Weighted clusters for the mixed-spin (1, 1/2) Heisenberg model on the two-sublattice hyperoctagon lattice

Spins 1 (A sites) and 1/2 (B sites) sit on the infinite hyperoctagon lattice (the cubic three-coordinated net (10,3)-a). Its 3D cell has eight sites (A1 to A4, B1 to B4), and B3(0,0,−1) is B3 shifted by (0,0,−1) cells. Each cell's twelve bonds are equivalent, with J = 1: A1–B1, A1–B2, A1–B3, A2–B1, A2–B3(0,0,−1), A2–B4, A3–B2(1,0,0), A3–B3, A3–B4(0,−1,1), A4–B1, A4–B2(0,1,0), A4–B4(−1,0,0).
H = Σ J Sᵢ·Sⱼ counts each bond once, with ħ = 1. Bound the ground-state energy per site, e.

Bounds are rounded outwards (lower ones down, upper ones up), and a tiny safety margin can shift even round values. Gaps and percentages come from the printed numbers.

Let c be the mean of ⟨S·S⟩ over the bonds. Then e = 1.5 c. Adding angular momenta shows 3c ≥ −2 on a three-arm star (B1, A1, A2, A4). Multiplying by 0.5 gives e ≥ −1.0000.

Any state bounds e from above. These repeat a unit along the given cell vectors, perhaps with commuting or disjoint gates on top, so that interval arithmetic can evaluate them on the infinite lattice.
optimized unit | repeated by | e ≤
eight unentangled spins | (1,0,0) (0,1,0) (0,0,1) | −0.75 + 10⁻⁶
eight spins with 12 commuting gates exp(−iθSᶻSᶻ), one a bond, in local axes | (1,0,0) (0,1,0) (0,0,1) | −0.9342
two 12-site clusters | (1,0,0) (0,2,−1) (0,1,1) | −0.8823
two 12-site clusters joined by six 3-site and three 2-site gates | (1,0,0) (0,2,−1) (0,1,1) | −0.9472

For Anderson's cluster bound, spread one cell's total coupling, 12 for c, over the matching terms in a cluster, to make an operator W. Averaged over its symmetry copies, ⟨W⟩ = 8e in the ground state, so e ≥ λ/8 for its lowest eigenvalue λ. The weights can be tuned, and other terms added with weights that cancel over equivalent places, since neither changes that average. These are six of 39 clusters tried with tuned weights, each the best trade-off of bound and simplicity in its size range, except VI, picked as a weaker contrast:
I, B1 with two of its three neighbours: B1, A2, A4
II, B1 with its three neighbours: B1, A1, A2, A4
III, a bond with two of its four neighbours and four further sites: A1, B1, B2, B3, A2(0,0,1), A4(0,−1,0), A3, A3(−1,0,0)
IV, A1 with two of its three neighbours and six further sites: A1, B2, B3, A2(0,0,1), A4(0,−1,0), A3, A3(−1,0,0), B1(0,−1,0), B1(0,0,1)
V, A1 with its three neighbours and six further sites: A1, B1, B2, B3, A2, A3, A4, A2(0,0,1), A3(−1,0,0), A4(0,−1,0)
VI, B1 with its three neighbours and six further sites: B1, A1, A2, A4, B2, B3, B4, B2(0,1,0), B3(0,0,−1), B4(−1,0,0)

The table has certified lower bounds on e, with the number of free weights in brackets. The gap is from a row's best bound to the best trial state's energy, relative to that energy's magnitude, 0.9472.
cluster | sites | bonds | equal weights | tuned weights | added pair terms | added four-site terms | gap | seconds
I | 3 | 2 | −1.1251 | none free | none free | not run | 19% | <0.1
II | 4 | 3 | −1.0001 | none free | none free | none free | 5.6% | <0.1
III | 8 | 7 | −1.0284 | −0.9907 (3) | −0.9724 (10) | −0.9716 (31) | 2.6% | 1
IV | 9 | 8 | −1.0850 | −0.9916 (3) | −0.9809 (10) | −0.9806 (24) | 3.5% | 2
V | 10 | 9 | −0.9868 | −0.9824 (1) | −0.9713 (3) | not run | 2.5% | 6
VI | 10 | 9 | −1.1837 | −0.9992 (1) | −0.9986 (2) | −0.9985 (3) | 5.4% | 0.4
On V, tuned weights close 11% of the gap from −0.9868 and added pair terms 28%. The 8 sites of III beat the 10 of VI by 0.0269.

Number the sites of V from 1 to 10. Each row's terms share its weight evenly.
for | terms | equal weight | mean in a ground state of that W | tuned weight
c | 1–2, 1–3, 1–4 | 4 | −0.601 | 4.8
c | 2–5, 2–7, 3–9, 3–10, 4–6, 4–8 | 8 | −0.686 | 7.2
Equal weights let c be −0.686 on 2–5 but −0.601 on the equivalent 1–2. Tuning gives these two terms the weights 1.2 and 1.6, and both means become −0.655 in a mixture of the tuned W's lowest states. For total Sᶻ = 7/2, 9/2, 11/2, 13/2, 15/2, W's lowest levels are −7.8589, −7.8589, −7.8589, −3.9581, 0.4776, and no other sector goes below the least of them. With these rounded weights, interval Cholesky factorization proves W ≥ −7.8589, so e ≥ −0.9824.

That optimum still tells apart operators that the lattice makes equivalent. Added terms equalize the set below, the best of up to four tried, using one of the two further free weights.
added terms | mean beforehand | weight
S·S on 1–5, 1–6, 1–7, 1–8, 1–9, 1–10 | 0.914 | −1.1
S·S on 5–7, 6–8, 9–10 | 1.000 | 1.1
The two earlier weights are now 5.1, 6.9. With this rounding, W ≥ −7.7729, so e ≥ −0.9717, a gain of 0.0107. The table's −0.9713 comes from a separate certificate, with all three free weights tuned to seven decimals.

The best lower bound is the table's entry for V with added pair terms, whose certificate isn't printed. So −0.9713 ≤ e ≤ −0.9472, which is 0.1972 to 0.2213 below the unentangled state's −0.75. Quantum Monte Carlo on 1728 sites at temperature 1/20 gives an uncertified −0.9554 ± 0.0001, 66% of the way from the lower bound to the upper.